Slowest relaxation of collisions that conserve two charges

N particles react by
A + C ⇌ 2B, k = 9 forward, 4 back
A + E ⇌ B + D, k = 1 forward, 1 back
B + E ⇌ C + D, k = 4 forward, 9 back
at rates k·nn′/N, or k·n(n − 1)/N for like reactants. Bound the master equation's least nonzero decay rate Δ, over all compositions, as N → ∞.

All bounds are rounded outwards (lower ones down, upper ones up). The percentage width comes from the printed bounds.

Write dp/dt = −Hp/N. Detailed balance holds at A:B:C:D:E = 2:3:2:2:3, so H is similar to a sum of positive terms hᵢⱼ, one for each pair of particles. It conserves n(B) + 2n(C) − n(D) and n(B) + 2n(C) + n(E). Two particles: H = [[9,−8], [−9,8]] on AC,BB; H = [[1,−1], [−1,1]] on AE,BD; H = [[4,−9], [−4,9]] on BE,CD; and H = 0 on any other pair. So a pair term has norm 17.

Upper bounds. The fractions obey a′ = −9ac − ae + 4b² + bd, b′ = 18ac + ae − 8b² − bd − 4be + 9cd, c′ = −9ac + 4b² + 4be − 9cd, d′ = ae − bd + 4be − 9cd, e′ = −ae + bd − 4be + 9cd. Near an equilibrium, linear observables are eigenfunctions up to an error of order 1/√N, so each nonzero eigenvalue x of the linearized dynamics is at least Δ. Among the species present, its matrix is minus the Jacobian. For absent species it is instead minus the rate matrix of one such particle in that background, which counts as lost when a reaction leaves two of them. A search for equilibria with low x gave these examples. By composition A:B:C:D:E,
1:0:0:0:0 has [[0,0,0,0,0], [0,0,0,0,0], [0,0,9,0,0], [0,0,0,0,0], [0,0,0,0,1]], x³(x − 1)(x − 9) = 0, so Δ ≤ 1.
0:0:0:1:0 has [[0,0,0,0,0], [0,1,0,0,0], [0,0,9,0,0], [0,0,0,0,0], [0,0,0,0,0]], x³(x − 1)(x − 9) = 0, so Δ ≤ 1.
0:0:0:0:1 has [[1,0,0,0,0], [0,4,0,0,0], [0,0,0,0,0], [0,0,0,0,0], [0,0,0,0,0]], x³(x − 1)(x − 4) = 0, so Δ ≤ 1.
1:0:0:1:0 has [[0,0,0,0,0], [0,1,0,0,−1], [0,0,18,0,0], [0,0,0,0,0], [0,−1,0,0,1]]/2, x³(x − 1)(x − 9) = 0, so Δ ≤ 1.
0:0:0:2:3 has [[3,−2,0,0,0], [−3,14,−18,0,0], [0,−12,18,0,0], [0,0,0,0,0], [0,0,0,0,0]]/5, x³(25x² − 175x + 126) = 0, so Δ ≤ (35 − √721)/10 ≤ 0.8149.
324:27:1:1944:162 has [[171,−2160,2916,−27,324], [−180,3024,−23328,18,−216], [9,−864,20412,9,−108], [−162,1296,17496,36,−432], [162,−1296,−17496,−36,432]]/2458, x³(2458x − 2493)(1229x − 10791) = 0, so Δ ≤ 1.015.

Lower bounds. H² sums products of pair terms that coincide (≥ 0), share one particle (T) or are disjoint (R ≥ 0). If T + tR ≥ κH for n particles and some fixed t, averaging over the n-subsets of N particles gives T + tR(n − 3)/(N − 3) ≥ κH(N − 2)/(n − 2). For large N the left side is at most H², so Δ ≥ κ/(n − 2). For n = 3, κ is the least generalized eigenvalue away from the zero mode. On the classes of connected states on which H acts, leaving out repeated spectra:
AAC,ABB: H = [[18,−8], [−18,8]], T = [[162,−72], [−162,72]], κ = 9
AAE,ABD: H = [[2,−1], [−2,1]], T = [[2,−1], [−2,1]], κ = 1
ABC,BBB: H = [[9,−24], [−9,24]], T = [[144,−384], [−144,384]], κ = 16
ABE,ACD,BBD: H = [[5,−9,−2], [−4,18,−8], [−1,−9,10]], T = [[9,−72,46], [−32,162,−80], [23,−90,34]], 3κ² − 22κ − 47 = 0, κ = (11 − √262)/3
ACE,BBE,BCD: H = [[10,−8,−1], [−9,16,−9], [−1,−8,10]], T = [[18,−64,54], [−72,160,−108], [54,−96,54]], 11κ² − 92κ − 216 = 0, κ = −1.911
AEE,BDE,CDD: H = [[2,−1,0], [−2,5,−18], [0,−4,18]], T = [[2,−5,18], [−10,45,−180], [8,−40,162]], κ² − 10κ + 5 = 0, κ = 5 − 2√5
BEE,CDE: H = [[8,−9], [−8,9]], T = [[32,−36], [−32,36]], κ = 4
That proves nothing.
For n = 4, t = 1, κ is the least generalized eigenvalue away from the zero mode. On the worst classes of connected states on which H acts, leaving out repeated spectra:
AAAE,AABD: H = [[3,−1], [−3,1]], T + R = [[6,−2], [−6,2]], κ = 2
AABE,AACD,ABBD: H = [[6,−9,−2], [−4,27,−8], [−2,−18,10]], T + R = [[20,−144,44], [−64,486,−152], [44,−342,108]], 7κ² − 128κ + 28 = 0, κ = (64 − 10√39)/7
AACE,ABBE,ABCD,BBBD: H = [[20,−8,−1,0], [−18,17,−9,−3], [−2,−8,19,−24], [0,−1,−9,27]], T + R = [[236,−152,35,48], [−342,266,−162,90], [70,−144,379,−672], [36,30,−252,534]], 109κ³ − 4448κ² + 47765κ − 76690 = 0, κ = 1.939
AAEE,ABDE,ACDD,BBDD: H = [[4,−1,0,0], [−4,6,−18,−4], [0,−4,27,−8], [0,−1,−9,12]], T + R = [[12,−8,18,4], [−32,60,−324,80], [16,−72,486,−160], [4,20,−180,76]], 7κ³ − 160κ² + 608κ − 312 = 0, κ = 0.6078
ABCE,ACCD,BBBE,BBCD: H = [[14,−18,−24,−2], [−4,36,0,−8], [−9,0,36,−9], [−1,−18,−12,19]], T + R = [[279,−630,−768,298], [−140,972,192,−296], [−288,324,1056,−360], [149,−666,−480,358]], 18κ³ − 1113κ² + 18841κ − 70744 = 0, κ = 5.239
ABEE,ACDE,BBDE,BCDD: H = [[10,−9,−2,0], [−8,19,−8,−2], [−2,−9,18,−18], [0,−1,−8,20]], T + R = [[68,−126,20,54], [−112,235,−128,70], [20,−144,300,−432], [24,35,−192,308]], 65κ³ − 1972κ² + 13345κ + 8866 = 0, κ = −0.6085
ACEE,BBEE,BCDE,CCDD: H = [[11,−8,−1,0], [−9,24,−9,0], [−2,−16,14,−36], [0,0,−4,36]], T + R = [[38,−128,49,36], [−144,448,−216,324], [98,−384,315,−1332], [8,64,−148,972]], 12κ³ − 545κ² + 5399κ + 5120 = 0, κ = −0.8704
ADEE,BDDE,CDDD: H = [[2,−2,0], [−2,6,−27], [0,−4,27]], T + R = [[4,−12,54], [−12,92,−540], [8,−80,486]], κ² − 20κ + 28 = 0, κ = 10 − 6√2
AEEE,BDEE,CDDE: H = [[3,−1,0], [−3,9,−18], [0,−8,18]], T + R = [[6,−10,18], [−30,122,−252], [24,−112,234]], κ² − 15κ + 18 = 0, κ = (15 − 3√17)/2
That proves nothing.

Lower bounds on Δ as n grows. Knabe's version uses only the n-particle gap ε and the pair term's norm, and the other columns are κ/(n − 2):
n | largest matrix | gap ε of H ≥ | Knabe (ε − 17)/(n − 2) | t = 0 | t = 1 | t = 100 | seconds
3 | 3 | 2.791 | none | fails (≈ −1.9) | fails (≈ −1.9) | fails (≈ −1.9) | 0.03
4 | 4 | 3.642 | none | fails (≈ −0.65) | fails (≈ −0.44) | fails (≈ −0.23) | 0.05
5 | 6 | 4.475 | none | fails (≈ −0.095) | 0.151 | 0.305 | 0.2
7 | 9 | 6.132 | none | 0.427 | 0.599 | 0.707 | 0.5
10 | 16 | 8.582 | none | 0.706 | 0.779 | 0.779 | 1
15 | 31 | 12.66 | none | 0.755 | 0.792 | 0.792 | 3

So 0.792 ≤ Δ ≤ 0.8149, a width of 2.8% of the upper bound. A worst state (uncertified) at n = 15, t = 100 has mean composition 5:1:1:29:64%, against 0:0:0:40:60% for the best equilibrium above.